An organic radical with 4 nuclei, in a field

An electron spin 1/2 has H = 200 Sᶻ + Σ A S·I (model values, MHz) with 1 × ¹⁴N (I = 1, A = 24), 2 × ²H (I = 1, A = 12) and 1 × ¹H (I = 1/2, A = 4). Bound the lowest energy E at M = Sᶻ + Σ Iᶻ = −2, 0 and 2.

Bounds are rounded outwards (lower ones down, upper ones up), and the pieces' minima and the coefficients in Hψ/ψ are rounded down. Gains and percentages come from the printed bounds.

A star of bonds has no sign problem, so by Perron–Frobenius each group's total spin K is maximal in the lowest state, K = (1, 2, 1/2). Give each a piece A S·K + βSᶻ − μm, with m = Sᶻ + Kᶻ. These sum to H − μM if Σβ = 200 + 2μ, and then E ≥ μM + the sum of their minima. Their lower Breit–Rabi levels are −A/4 − μm − ½√(A²(K+½)² + 2Aβm + β²), or AK/2 ± β/2 − μm in the stretched states m = ±(K+½). With μ = 0, β = (114, 71, 15) gives E ≥ −71.246 − 49.090 − 8.763 = −129.099 at every M.

Barta's bound is E ≥ min Hψ/ψ for any ψ > 0, with the off-diagonal elements made negative. View a group as 2K qubits with n up, and take ψ = Π zⁿ. To the diagonal energy, flip-flops add −Σ|A|z(2K − n)/2 with the electron up, and −Σ|A|n/(2z) with it down.

M = −2. The basis state Sᶻ = −1/2, Kᶻ = (1, −2, −1/2) gives E ≤ −(200 + 24×1 − 12×2 − 4×1/2)/2 = −99. With μ = −11.7 the minima are:
  A = 24, β = 148, at m = −1/2: −6 − 5.85 − ½√(36² − 3552 + 148²) ≥ −81.936
  A = 12, β = 37.6, at m = −5/2 (stretched): 12 − 18.8 − 29.25 ≥ −36.050
  A = 4, β = −9, at m = −1 (stretched): 1 + 4.5 − 11.7 ≥ −6.200
So E ≥ −81.936 − 36.050 − 6.200 + 23.4 = −100.786. With z = (6.7, 0.77, 1), Hψ/ψ is at least:
  electron up, Σn = 1: −106.28 + 92.4n₁ + 10.62n₂ + 4n₃, least at (0, 0, 1): −102.28
  electron down, Σn = 2: −75 − 13.792n₁ − 13.793n₂ − 4n₃, least at (0, 2, 0): −102.586
So E ≥ −102.586 by Barta. Diagonalizing 8 states certifies [−100.76197, −100.76196], with ⟨Kᶻ⟩ ≈ (0.95, −1.96, −0.50).

M = 0. The basis state Sᶻ = −1/2, Kᶻ = (1, 0, −1/2) gives E ≤ −(200 + 24×1 − 4×1/2)/2 = −111. With μ = −6 the minima are:
  A = 24, β = 94, at m = 1/2: −6 + 3 − ½√(36² + 2256 + 94²) ≥ −58.651
  A = 12, β = 97, at m = −1/2: −3 − 3 − ½√(30² − 1164 + 97²) ≥ −53.815
  A = 4, β = −3, at m = −1 (stretched): 1 + 1.5 − 6 ≥ −3.500
So E ≥ −58.651 − 53.815 − 3.500 = −115.966. With z = (5.7, 5.7, 1), Hψ/ψ is at least:
  electron up, Σn = 3: −200.6 + 80.4n₁ + 40.2n₂ + 4n₃, least at (0, 2, 1): −116.2
  electron down, Σn = 4: −75 − 14.106n₁ − 7.053n₂ − 4n₃, least at (2, 2, 0): −117.318
So E ≥ −117.318 by Barta. Diagonalizing 12 states certifies [−113.5781, −113.5780], with ⟨Kᶻ⟩ ≈ (0.95, 0.03, −0.50).

M = 2. The basis state Sᶻ = −1/2, Kᶻ = (1, 2, −1/2) gives E ≤ −(200 + 24×1 + 12×2 − 4×1/2)/2 = −123. With μ = −4 the minima are:
  A = 24, β = 118, at m = 1/2: −6 + 2 − ½√(36² + 2832 + 118²) ≥ −71.179
  A = 12, β = 74, at m = 3/2: −3 + 6 − ½√(30² + 2664 + 74²) ≥ −44.540
  A = 4, β = 0, at m = −1 (stretched): 1 + 0 − 4 ≥ −3.000
So E ≥ −71.179 − 44.540 − 3.000 − 8 = −126.719. With z = (9.489, 19.98, 1), Hψ/ψ is at least:
  electron up, Σn = 5: −634.256 + 125.868n₁ + 125.88n₂ + 4n₃, least at (2, 2, 1): −126.76
  electron down, Σn = 6: −75 − 13.265n₁ − 6.301n₂ − 4n₃, least at (2, 4, 0): −126.734
So E ≥ −126.76 by Barta. Diagonalizing 8 states certifies [−124.82234, −124.82233], with ⟨Kᶻ⟩ ≈ (0.99, 2.00, −0.50).

Each bound's distance from the upper end of E's enclosure, relative to that end's gain below the basis state. The last two bounds optimize a log ψ that is quadratic in the n's:
M | gain | pieces | Barta | quadratic, lower | quadratic, upper
−2 | 1.76196 | 1.4% | 104% | −100.76197 (<0.01%) | −100.76196 (<0.01%)
0 | 2.578 | 93% | 145% | −113.82 (9.4%) | −113.5765 (0.058%)
2 | 1.82233 | 104% | 106% | −124.82234 (<0.01%) | −124.82233 (<0.01%)